Using the spin of an open shell in a 2-RDM bound: 5 electrons in 6 orbitals of H₃C···H···BeH with H1 1.78 Å from C and 1.32 Å from Be

The reacting complex H₃C···H···BeH, with H1 1.78 Å from C and 1.32 Å from Be, in a straight line. Bond lengths in Å: C–H5 1.08. We keep 5 electrons in 6 delocalized ROHF/cc-pVDZ orbitals of the doublet, named by their main parts, and freeze the other 10. Filled in the mean field: 1 = σ(C–H5), 2 = σ(H1–Be). Half filled: 3 = sp(C). Empty: 4 = p(Be), 5 = σ*(C–H5) + σ*(H1–Be), 6 = σ*(C–H5) − σ*(H1–Be).

H = Σ h_pq E_pq + ½ Σ (pq|rs)(E_pq E_rs − δ_qr E_ps), where E_pq = a_p†a_q + b_p†b_q, and a and b annihilate up and down electrons. Our bounds are for this finite model, defined by these rounded integrals, with h_pq = h_qp, (pq|rs) = (qp|rs) = (rs|pq) and all others zero. Repulsion integrals under 15 were replaced by their mean field. All energies are in millihartree.
h11 = −2251, h22 = −1833, h33 = −1817, h44 = −981, h55 = −1242, h66 = −1134, h12 = 25, h13 = −69, h15 = −143, h16 = −64, h23 = −146, h25 = −114, h26 = 189, h35 = 17, h36 = −104, h56 = −163
(11|11) = 659, (11|22) = 269, (11|33) = 440, (11|44) = 156, (11|55) = 479, (11|66) = 373, (22|22) = 523, (22|33) = 335, (22|44) = 310, (22|55) = 338, (22|66) = 424, (33|33) = 536, (33|44) = 197, (33|55) = 399, (33|66) = 358, (44|44) = 366, (44|55) = 204, (44|66) = 264, (55|55) = 431, (55|66) = 383, (66|66) = 413
(12|12) = 34, (13|13) = 38, (15|15) = 91, (16|16) = 56, (23|23) = 47, (24|24) = 25, (25|25) = 46, (26|26) = 82, (35|35) = 29, (36|36) = 25, (46|46) = 18, (56|56) = 162
(11|12) = −83, (11|23) = 64, (11|25) = 21, (11|26) = −20, (11|36) = 62, (11|56) = 180, (22|12) = 58, (22|15) = 33, (22|23) = −50, (22|25) = 63, (22|26) = −91, (22|56) = −122, (33|13) = 47, (33|15) = 76, (33|16) = 54, (33|23) = 69, (33|26) = −49, (33|35) = −42, (33|36) = 47, (33|56) = 61, (44|12) = 33, (44|23) = −50, (44|26) = 18, (44|35) = 19, (44|36) = −30, (44|56) = −80, (55|12) = −32, (55|23) = 30, (55|25) = 34, (55|26) = −48, (55|35) = −21, (55|36) = 33, (55|56) = 75, (66|15) = 21, (66|25) = 56, (66|26) = −74, (66|36) = 18, (66|56) = −31
(12|23) = −23, (12|26) = −18, (12|56) = −68, (13|15) = 17, (13|16) = 20, (13|36) = 17, (15|16) = 64, (15|26) = −31, (15|35) = −23, (15|56) = −19, (16|25) = −25, (23|35) = −17, (23|36) = 17, (23|56) = 56, (24|46) = 19, (25|26) = −51, (25|56) = −27, (26|35) = 15, (26|56) = 44, (36|56) = 31

How cheaply can we narrow the window on the energy E of the lowest doublet, and how much comes from its spin alone? The variational 2-RDM (two-electron reduced density matrix) lower bound, or bootstrap, is a semidefinite program. Its unknowns are the one- and two-body moments (expectation values), and it minimizes ⟨H⟩ under conditions that the true state meets. The moments that it finds, the minimizer, need not be those of any state. They can be taken real, and averaged over spin rotations and the changes of orbitals' signs that leave H unchanged. For an open shell, averaging over rotations makes the program smaller but the bound weaker. We start with the sum rules ⟨N⟩ = 5, ⟨E_pq N⟩ = 5⟨E_pq⟩ and ⟨S²⟩ = ¾, and with ⟨O†O⟩ ≥ 0 for every O that removes two electrons (the P condition), adds two (Q) or moves one (G). Our plan from the start is to take the state with Sz = S in place of the average over rotations. In the first step we compare that with some cheap conditions, and then we set a target for the gap. At each later step we try further conditions, going on to larger ones, up to a limit, if none gains much. We shortlist them by their results, and from that list keep the cheapest that meets the target, or else the cheapest that gains at least nine tenths as much as the best.

For orbital 1, say, α1 = a1†a1, β1 = b1†b1, α1′ = 1 − α1, n1 = E11, m1 = 2 − n1, S1 is its spin, and z1 and s1 project on zero and single occupation. A configuration lists the number of electrons in each orbital. The upper bound comes from a trial state, here the lowest doublet eigenvector, at −6356.367. Its main configurations, with their weights rounded down, are 221000 98.1%, 021020 0.27%, 021011 0.27%, 201002 0.27%, 201011 0.22%, 111011 0.12%. Numbers are computed in floating point unless they are called proved. Proved bounds are rounded outwards. Unproved energies and gains can be off by 1 in their last digit, as we round them so that they add up. Working uses the printed numbers, an expectation value given without working uses the unrounded moments, and a 0 may be a small number rounded.

Step 1. P, Q and G give −6360.804, which leaves a gap of 4.437. We show a few of the moments, rounded, in units of 10⁻⁴. We mostly pick ones that differ a lot from the trial state's, or that a test below depends on.
moment | meaning | trial state | minimizer
z1 | σ(C–H5) empty | 70 | 90
z2 | σ(H1–Be) empty | 65 | 96
m1m2 | holes in σ(C–H5) times holes in σ(H1–Be) | 15 | 134
m1n6 | holes in σ(C–H5) times electrons in orbital 6 | 119 | 215
S1·S6 | spin correlation of σ(C–H5) and orbital 6 | 2 | 5
S2·S6 | spin correlation of σ(H1–Be) and orbital 6 | 0 | −8
E62² | a pair from σ(H1–Be) to orbital 6 | −1042 | −1307
Against the trial state, the minimizer changes the terms of H that move no electrons by +4.56. Among the others, it saves most on moving a pair from σ(H1–Be) to orbital 6 (−2.18), then an electron from σ(C–H5) to orbital 6 (−1.36), then a pair from σ(C–H5) to orbital 5 (−1.17).

To find the numbered tests, we scan thousands of simple inequalities and equations at the minimizer, and pick a few that it breaks, favouring short ones with a large estimated gain.

Erdahl's T2 condition is ⟨O†O + OO†⟩ ≥ 0 for any sum O of products of a creator followed by two annihilators. The three-body terms cancel.
(1) This tests the amplitude for moving an electron from σ(H1–Be) to orbital 6 with the T2 operators u = b2†a2a6, v = b1†a2a6 and w = b3†a2a3, writing (u,v) for ⟨u†v + vu†⟩.
(u,u) = ⟨α2β2′α6 + α2′β2α6′⟩ = ⟨α2′ − α2′β2′ − α2′α6 + β2′α6⟩ = 105 − 96 − 73 + 68 = 4
(v,v) = ⟨β1′α2α6 + β1α2′α6′⟩ = ⟨α2′ − β1′α2′ + β1′α6 − α2′α6⟩ = 105 − 35 + 55 − 73 = 52
(w,w) = ⟨α2α3β3′ + α2′α3′β3⟩ = ⟨α3 − α2′α3 + α2′β3 − α3β3⟩ = 4990 − 54 + 51 − 6 = 4981
(u,v) = ⟨b2†b1α2′ − b2†b1α6⟩ = −8 − (−2) = −6
(u,w) = ⟨−a6†b3†b2a3⟩ = 198
(v,w) = ⟨−a6†b3†b1a3⟩ = 233
For O = 19u + 6v − w, (O,O) = 361(4) + 36(52) + 4981 + 228(−6) − 38(198) − 12(233) = −3391, which is impossible. The trial state gives 5271.

(2) The spin of orbital 6 can couple to σ(C–H5) only while that holds one electron, and S1·S6 is −¾ in a singlet and ¼ in a triplet. So S1·S6 ≤ ¼ s1.
⟨¼ s1 − S1·S6⟩ = ¼(5) − 5 = −3.75, which is impossible. The trial state gives 3.1. Mixing in 3.75/6.85 ≈ 55% of the trial state would repair it, so alone it can close at most that much of the gap.

(3) X = β5 + β6 − α1′ takes integer values, so X(X − 1) ≥ 0.
⟨½X(X − 1)⟩ = ⟨α1′ − α1′β5 − α1′β6 + β5β6⟩ = 92 − 68 − 55 + 26 = −5, which is impossible. The trial state gives 3.9. So alone it can close at most 5/8.9 ≈ 56% of the gap.

T1 is like T2, but for products of three annihilators. Braces limit O to some orbitals. Three sets in braces give the orbitals for each of O's three factors. Doublet or quartet limits O to that spin. We can ask that a few orbitals have a positive reduced density matrix, with only the electron numbers and spins that the other orbitals can complete. Its higher moments are new unknowns, shared with any other condition on those orbitals.
A condition's cost is its number of Lagrange multipliers: one for an equation or inequality, and r(r + 1)/2 for each spin block with r rows, which makes 2034 for P, Q and G. Its least eigenvalue is that of its matrix at the current minimizer, in the moments' units, with a row for each distinct product of operators. Its gain is the rise in the bound when we add it and solve again. A density matrix has a row for each allowed state. Higher moments are chosen to make the least eigenvalue as large as possible, even where kept conditions share them.
Instead of averaging over rotations, we can take the member |ψ⟩ of the multiplet with Sz = S. Its up and down moments are then separate unknowns, the sum rules say that N↑ − 3, N↓ − 2 and S₊ = Σ a_p†b_p annihilate it, and each block has one change in Sz instead of one spin.
To search for good orbitals for a type of condition, we estimate the gains of many choices, solve with up to three of the most promising, and list the best. Other candidates may just take the orbitals of a numbered test. In all we solve with 16 conditions, and list 9.
condition | cost | least eigenvalue | gain
(2) alone | 1 | – | 0.020
(3) alone | 1 | – | 0.032
T1 on {1,5,6} | 37 | −8.0 | 0.077
quartet T2 on {1,2,3,5}†{1,6}{5,6} | 78 | −11 | 0.132
T2 on {1,2,3}†{2}{3,6} | 99 | −17 | 0.260
density matrix of {1,5,6} | 104 | −1.0 | 0.216
density matrix of {2,3,6} | 104 | −2.8 | 0.351
T1 on {1,3}{1,2,3,5}{2,3,5,6} | 510 | −43 | 1.800
P, Q and G for Sz = S | 5772 | – | 3.199
Taking Sz = S gains most in this table, but we put a low cap on the others' cost. Adding all of T1 instead would gain 2.893 at a cost of 2695. As planned, we take Sz = S from now on, and the gap falls to 1.238. We set a target of 0.1.

Step 2. The unit is now 10⁻⁵.
moment | meaning | trial state | minimizer
m1m2 | holes in σ(C–H5) times holes in σ(H1–Be) | 153 | 1030
m2n6 | holes in σ(H1–Be) times electrons in orbital 6 | 1816 | 2371
α3 − β3 | spin density of sp(C) | 99498 | 99271
α4 − β4 | spin density of p(Be) | 0 | 109
E62² | a pair from σ(H1–Be) to orbital 6 | −10419 | −11678

The negative eigenvalues of the whole T1 matrix, over spin orbitals, add up to −2754 in those units, with most weight on products of the orbitals 126 (10%), 156 (8%), 135 (7%) and 236 (6%). Those of T2 add up to −16407, led by 6†15 (3%), 5†26 (3%), 1†15 (3%) and 5†16 (3%).

(4) This tests the amplitude for moving an electron from orbital 5 to orbital 6 with the T1 operators u = a2a6b6, v = a2b5a6 and w = a2a4b4.
(u,u) = ⟨α2α6β6 + α2′α6′β6′⟩ = ⟨α2′ − α2′α6 − α2′β6 + α6β6⟩ = 797 − 624 − 532 + 501 = 142
(v,v) = ⟨α2β5α6 + α2′β5′α6′⟩ = ⟨α2′ − α2′β5 − α2′α6 + β5α6⟩ = 797 − 334 − 624 + 395 = 234
(w,w) = ⟨α2α4β4 + α2′α4′β4′⟩ = ⟨α2′ − α2′α4 − α2′β4 + α4β4⟩ = 797 − 117 − 94 + 98 = 684
(u,v) = ⟨b6†b5α2′ − b6†b5α6⟩ = −183 − 9 = −192
(u,w) = ⟨a6†b6†b4a4⟩ = 172
(v,w) = ⟨−a6†b5†b4a4⟩ = 87
For O = 3u + 2v − w, (O,O) = 9(142) + 4(234) + 684 + 12(−192) − 6(172) − 4(87) = −786, which is impossible. The trial state gives 915. So alone it can close at most 786/1701 ≈ 46% of the gap.

(5) In a doublet, the spins of σ(C–H5) and σ(H1–Be) are correlated equally along every axis, since 3 S1z S2z − S1·S2 has spin 2, which can't couple ½ to ½.
⟨3 S1z S2z − S1·S2⟩ = ⟨½ α1′α2′ − ½ β1′α2′ − ½ α1′β2′ + a1†b2†b1a2 + ½ β1′β2′⟩ = ½(172) − ½(342) − ½(222) + 25 + ½(294) = −24, which is impossible.

Spin-resolved P, Q and G count only the part of O|ψ⟩ whose spin equals its Sz = M ≥ 0. With O′ = [S₊, O] and O″ = [S₊, O′], its squared norm is ⟨O†O⟩ − ⟨O′†O′⟩/(2M + 2) + ⟨O″†O″⟩/(2(2M + 2)(2M + 3)). The quadrupole sum rules say that all two-body operators of spin 2 have zero expectation in a doublet.
We solve with 14 conditions, and list 10.
condition | cost | least eigenvalue | gain
(4) alone | 1 | – | 0.012
(4) with any coefficients | 6 | −57 | 0.012
density matrix of {1,3} | 26 | – | 0.002
T1 on {2,5,6} | 92 | −61 | 0.007
T2 on {3,4} | 116 | −17 | 0.002
quadrupole sum rules | 120 | – | 0.152
T2 on {1,2,3}†{6}{1,2} | 384 | −66 | 0.013
spin-resolved P | 786 | −60 | 0.047
spin-resolved Q | 786 | −75 | 0.036
spin-resolved G | 3294 | −159 | 0.288
We keep spin-resolved G, and the gap falls to 0.950.

Step 3.
moment | meaning | trial state | minimizer
m1m2 | holes in σ(C–H5) times holes in σ(H1–Be) | 153 | 829
m2n6 | holes in σ(H1–Be) times electrons in orbital 6 | 1816 | 2277
α3 − β3 | spin density of sp(C) | 99498 | 99345
α4 − β4 | spin density of p(Be) | 0 | 63
E62² | a pair from σ(H1–Be) to orbital 6 | −10419 | −11653

The negative eigenvalues of T1 add up to −1809, led by 126 (8%), 135 (7%), 156 (6%) and 256 (5%). Those of T2 add up to −10897, led by 6†15 (3%), 5†26 (3%), 1†15 (3%) and 5†16 (3%).

(6) This tests the amplitude for moving a pair from orbital 5 to orbital 6 with the T1 operators u = a2a6b6, v = a2a5b6, w = a2a4b4 and x = a2a5b5.
(u,u) = ⟨α2α6β6 + α2′α6′β6′⟩ = ⟨α2′ − α2′α6 − α2′β6 + α6β6⟩ = 176
(v,v) = ⟨α2α5β6 + α2′α5′β6′⟩ = ⟨α2′ − α2′α5 − α2′β6 + α5β6⟩ = 281
(w,w) = ⟨α2α4β4 + α2′α4′β4′⟩ = ⟨α2′ − α2′α4 − α2′β4 + α4β4⟩ = 692
(x,x) = ⟨α2α5β5 + α2′α5′β5′⟩ = ⟨α2′ − α2′α5 − α2′β5 + α5β5⟩ = 636
(u,v) = ⟨−a6†a5α2′ + a6†a5β6⟩ = 181
(u,w) = ⟨a6†b6†b4a4⟩ = 168
(u,x) = ⟨a6†b6†b5a5⟩ = 332
(v,w) = ⟨a5†b6†b4a4⟩ = −88
(v,x) = ⟨−b6†b5α2′ + b6†b5α5⟩ = 289
(w,x) = ⟨a5†b5†b4a4⟩ = 70
For O = 11u − 4v − 3w − 3x, (O,O) = 121(176) + 16(281) + 9(692) + 9(636) − 88(181) − 66(168) − 66(332) + 24(−88) + 24(289) + 18(70) = −5100, which is impossible. The trial state gives 9414. So alone it can close at most 5100/14514 ≈ 35% of the gap.

(7) In a doublet, the spins of σ(H1–Be) and p(Be) are correlated equally along every axis, since S2·S4 − 3 S2z S4z has spin 2, which can't couple ½ to ½.
⟨S2·S4 − 3 S2z S4z⟩ = ⟨½ α2′α4 − ½ β2′α4 − ½ α2′β4 − a2†b4†b2a4 + ½ β2′β4⟩ = ½(100) − ½(135) − ½(92) − (−1) + ½(98) = −13.5, which is impossible.

T2′ extends T2 by letting each of its two squares add its own single annihilators, on any of the same orbitals, to O.
We solve with 31 conditions, and list 12. From a long list like this one we also drop some at random, but never the best of all.
condition | cost | least eigenvalue | gain
(6) alone | 1 | – | 0.006
T1 on {1,5,6} | 92 | −26 | 0.003
quadrupole sum rules | 120 | – | 0.093
T1 on {2}{4,5,6}{4,5,6} | 168 | −46 | 0.014
T2 on {5,6}†{1}{3,5,6} | 384 | −21 | 0.014
T1 on {1,3,5,6} | 620 | −66 | 0.165
spin-resolved P | 786 | −12 | 0.019
spin-resolved Q | 786 | −11 | 0.007
T2 on {3,5,6}†{1}{3,5,6} | 846 | −32 | 0.032
T2′ on {1,5,6} | 1896 | −36 | 0.034
T2 on {2,3,5,6}†{1,5}{1,5,6} | 2136 | −71 | 0.096
T1 on {1,2,3,5,6} | 2660 | −106 | 0.521
We keep T1 on {1,2,3,5,6}, and the gap falls to 0.429.

Step 4.
moment | meaning | trial state | minimizer
m1m2 | holes in σ(C–H5) times holes in σ(H1–Be) | 153 | 714
m1n4 | holes in σ(C–H5) times electrons in p(Be) | 3 | 263
α3 − β3 | spin density of sp(C) | 99498 | 99412
α4 − β4 | spin density of p(Be) | 0 | 48
E42² | a pair from σ(H1–Be) to p(Be) | −5159 | −6262
Against the trial state, the minimizer changes the terms of H that move no electrons by +0.17. Among the others, it saves most on moving a pair from σ(H1–Be) to p(Be) (−0.28), then a pair from σ(H1–Be) to orbital 6 (−0.27), then two electrons from σ(C–H5) and sp(C) to orbital 5 (−0.18).

The negative eigenvalues of T1 add up to −270, led by 114 (14%), 226 (12%), 223 (8%) and 225 (7%). Those of T2 add up to −3406, led by 5†14 (4%), 6†14 (3%), 4†26 (3%) and 6†15 (3%).

(8) In a doublet, the spins of sp(C) and p(Be) are correlated equally along every axis, since S3·S4 − 3 S3z S4z has spin 2, which can't couple ½ to ½.
⟨S3·S4 − 3 S3z S4z⟩ = ⟨−½ α3α4 + ½ β3α4 + ½ α3β4 − a3†b4†b3a4 − ½ β3β4⟩ = −½(79) + ½(23) + ½(70) − 5 − ½(26) = −11, which is impossible.

We solve with 13 conditions, and list 10.
condition | cost | least eigenvalue | gain
quadrupole sum rules | 120 | – | 0.059
density matrix of {1,2,4} | 218 | – | 0.044
T1 on {1,3,5,6} | 620 | 1.6 | 0.000
spin-resolved P | 786 | −7.4 | 0.017
spin-resolved Q | 786 | −0.71 | 0.001
T2 on {1,3,5,6}†{3}{2,5,6} | 1488 | −7.2 | 0.004
T1 on {1,2,4,5,6} | 2660 | −21 | 0.049
all of T1 | 8610 | −43 | 0.180
T2′ on {2,3,5,6} | 9912 | −23 | 0.048
T2 on {1,2,3,5,6}†{5,6}{1,2,3,5} | 13470 | −32 | 0.197
The last addition has cut the gain of T1 on {1,3,5,6} from 0.165 to 0.000. We keep all of T1, and the gap falls to 0.249.

Step 5.
moment | meaning | trial state | minimizer
m1m2 | holes in σ(C–H5) times holes in σ(H1–Be) | 153 | 583
m1n4 | holes in σ(C–H5) times electrons in p(Be) | 3 | 166
α3 − β3 | spin density of sp(C) | 99498 | 99431
α4 − β4 | spin density of p(Be) | 0 | 47
E51E53 | electrons from σ(C–H5) to orbital 5 and from sp(C) to orbital 5 | 1731 | 1993

The negative eigenvalues of T2 add up to −1481, led by 6†15 (4%), 6†26 (4%), 5†16 (3%) and 5†15 (3%).

(9) In a doublet, the spins of orbitals 5 and 6 are correlated equally along every axis, since S5·S6 − 3 S5z S6z has spin 2, which can't couple ½ to ½.
⟨S5·S6 − 3 S5z S6z⟩ = ⟨−½ α5α6 + ½ β5α6 + ½ α5β6 − a5†b6†b5a6 − ½ β5β6⟩ = −½(101) + ½(356) + ½(373) − 279 − ½(81) = −5.5, which is impossible.

We solve with 7 conditions, and list 6.
condition | cost | least eigenvalue | gain
quadrupole sum rules | 120 | – | 0.043
density matrix of {1,2,4} | 218 | – | 0.013
spin-resolved Q | 786 | −0.07 | 0.000
spin-resolved P | 786 | −3.2 | 0.009
T2 on {1,2,3,5,6}†{5,6}{1,2,3,5} | 13470 | −19 | 0.105
T2 on {1,2,5,6}†{1,5,6}{2,3,5,6} | 14904 | −21 | 0.104
We keep T2 on {1,2,3,5,6}†{5,6}{1,2,3,5}, and the gap falls to 0.144.

Step 6.
moment | meaning | trial state | minimizer
m1m2 | holes in σ(C–H5) times holes in σ(H1–Be) | 153 | 419
m1n4 | holes in σ(C–H5) times electrons in p(Be) | 3 | 109
α3 − β3 | spin density of sp(C) | 99498 | 99458
α4 − β4 | spin density of p(Be) | 0 | 20
E42² | a pair from σ(H1–Be) to p(Be) | −5159 | −5494

The negative eigenvalues of T2 add up to −625, led by 6†15 (3%), 4†24 (3%), 5†15 (3%) and 6†26 (3%).

(10) In a doublet, the spins of σ(H1–Be) and p(Be) are correlated equally along every axis, since 3 S2z S4z − S2·S4 has spin 2, which can't couple ½ to ½.
⟨3 S2z S4z − S2·S4⟩ = ⟨−½ α2′α4 + ½ β2′α4 + ½ α2′β4 + a2†b4†b2a4 − ½ β2′β4⟩ = −½(84) + ½(87) + ½(77) + (−2) − ½(81) = −2.5, which is impossible.

We solve with 7 conditions, and list 6.
condition | cost | least eigenvalue | gain
quadrupole sum rules | 120 | – | 0.015
density matrix of {2,3,4} | 218 | – | 0.010
spin-resolved P | 786 | −1.5 | 0.002
spin-resolved Q | 786 | −0.06 | 0.000
T2 on {2,5,6}†{1,2,3,5,6}{1,2,3,5,6} | 12060 | −4.2 | 0.009
T2 on {1,2,3,5,6} | 33350 | −33 | 0.110
We keep T2 on {1,2,3,5,6}, and the gap falls to 0.034.

That meets the target. All three spin-resolved conditions and the quadrupole sum rules, in place of our additions, would leave 0.830. Leaving out each addition in turn would lose 0.003, 0.000, 0.011, 0.000 and 0.110. So T2 on {1,2,3,5,6}†{5,6}{1,2,3,5}, the costliest that the target can spare, could now be dropped, which would save 13470 and leave a gap of 0.034. For comparison, P, Q and G for Sz = S would leave 0.295 with all of T1 at a cost of 8610, or 0.003 with all of T2′ at a cost of 109632.

For the conditions that we kept, the Lagrange multipliers write H as a constant plus terms with nonnegative expectation values (a sum-of-squares certificate, too long to print). Rounding them and the trial state, checking in exact arithmetic and rounding the result outwards proves −6356.401 ≤ E ≤ −6356.367.
Evaluating the certificate in the trial state shows where the remaining gap is, rounded so as to add up: 0.004 in P, 0.001 in Q, 0.001 in G, 0.008 in spin-resolved G, 0.006 in all of T1 and 0.014 in T2 on {1,2,3,5,6}. The other conditions have under 0.001 each.